Four electrons on a sphere around a monopole

Four electrons move on a continuous sphere of radius R = 0.5 bohr, pierced evenly by four flux quanta (all Landau levels, no Zeeman term). In units of R and ħ²/mR², and with kinetic momenta π, H = Σ½πᵢ² + ΣV over six pairs, with V = 0.5/r along the chord r. E is the lowest level with S = 0, L = 6.

Bounds are rounded outwards (lower ones down, upper ones up). Gaps come from the printed numbers.

Shells l = 2, 3, 4, 5, … have energies 1, 4, 8, 13, … This symmetry first occurs in the configuration (2)⁴, and has 1, 3, 9, 5, 7, 19, 9, … multiplets at kinetic energies 4, 7, 10, 11, 13, 14, 16, … So r ≤ 2 gives E ≥ 4 + 6 × 0.25 = 5.5.

In Legendre polynomials 1/r = ΣPₖ and r = 4/3 − (4/5)P₁ − (4/21)P₂ − (4/45)P₃ − (4/77)P₄ − … By exchange symmetry and angular momentum J, that state and the first of some other symmetries have these numbers of pairs.
pair | J | ⟨1/r⟩ = ⟨P₀⟩ + ⟨P₁⟩ + … | ⟨r⟩ | S = 0, L = 6 | S = 1, L = 5 | S = 1, L = 4 | S = 0, L = 3
(2)², antisymmetric | 1 | 1 − 5/9 + 1/7 + 0 − 1/189 = 110/189 | 520/297 | 0 | 3/5 | 11/10 | 3/2
(2)², antisymmetric | 3 | 1 + 0 − 8/49 − 5/196 − 1/1764 = 715/882 | 2210/1617 | 3 | 17/5 | 29/10 | 3/2
(2)², symmetric | 2 | 1 − 1/3 − 3/49 + 2/49 + 1/441 = 286/441 | 2600/1617 | 3/7 | 2/7 | 9/14 | 3/2
(2)², symmetric | 4 | 1 + 4/9 + 4/49 + 1/196 + 1/15876 ≈ 1.5312 | 0.96177 | 18/7 | 12/7 | 19/14 | 3/2
For S = 0, L = 6, first order is 4 + 0.5 × (2.4320 + 0.2779 + 3.9374), so E ≤ 7.324. Bazley's V ≥ Π(ΠV⁻¹Π)⁻¹Π, with Π projecting on this configuration, puts 1/⟨r⟩ for ⟨1/r⟩, giving 4 + 0.5 × (2.1950 + 0.2665 + 2.6736) ≈ 6.568. The untouched levels start at 7, so E ≥ 6.567.

Projecting V + c on all products under a kinetic cut leaves the others above cut − 6c. For example 1/(V + 3.6) ≈ 0.247 − 0.0237P₁ − 0.0192P₂ − 0.0160P₃ − … Against Rayleigh–Ritz there, relative to the Coulomb shift 3.16:
cut | multiplets | c | lower | upper | gap | time
10 | 4 | 0.4 | 6.861 | 7.211 | 11% | 20 ms
13 | 18 | 0.9 | 6.967 | 7.182 | 6.8% | 60 ms
16 | 44 | 1.4 | 7.010 | 7.169 | 5.0% | 0.12 s
19 | 91 | 1.9 | 7.033 | 7.163 | 4.1% | 0.23 s
23 | 187 | 2.6 | 7.048 | 7.161 | 3.6% | 0.53 s
29 | 403 | 3.6 | 7.070 | 7.155 | 2.7% | 2.0 s
At the last cut c = 0 would give 7.000. Altogether 7.070 ≤ E ≤ 7.155. In the trial state's main configurations, the projected (and trial) state has weight 0.968 (0.961) in (2)⁴, 0.028 (0.033) in (2)³(3), 0.003 (0.004) in (2)²(3)² and 0.001 (0.001) in (2)²(3)(4), and its pairs average P₁ ≈ 0.096 (0.091), P₂ ≈ −0.068 (−0.071) and P₃ ≈ −0.011 (−0.014).

The same method encloses those other symmetries' lowest levels.
symmetry | first in | first order | lowest level | against E
S = 1, L = 5 | (2)⁴ | 4 + 0.5 × (0.3492 + 2.7562 + 0.1853 + 2.6249) ≈ 6.958 | [6.769, 6.847] | 0.223 to 0.386 below
S = 1, L = 4 | (2)⁴ | 4 + 0.5 × (0.6402 + 2.3509 + 0.4169 + 2.0781) ≈ 6.743 | [6.595, 6.658] | 0.412 to 0.560 below
S = 0, L = 3 | (2)⁴ | 4 + 0.5 × (0.8730 + 1.2160 + 0.9728 + 2.2968) ≈ 6.679 | [6.527, 6.595] | 0.475 to 0.628 below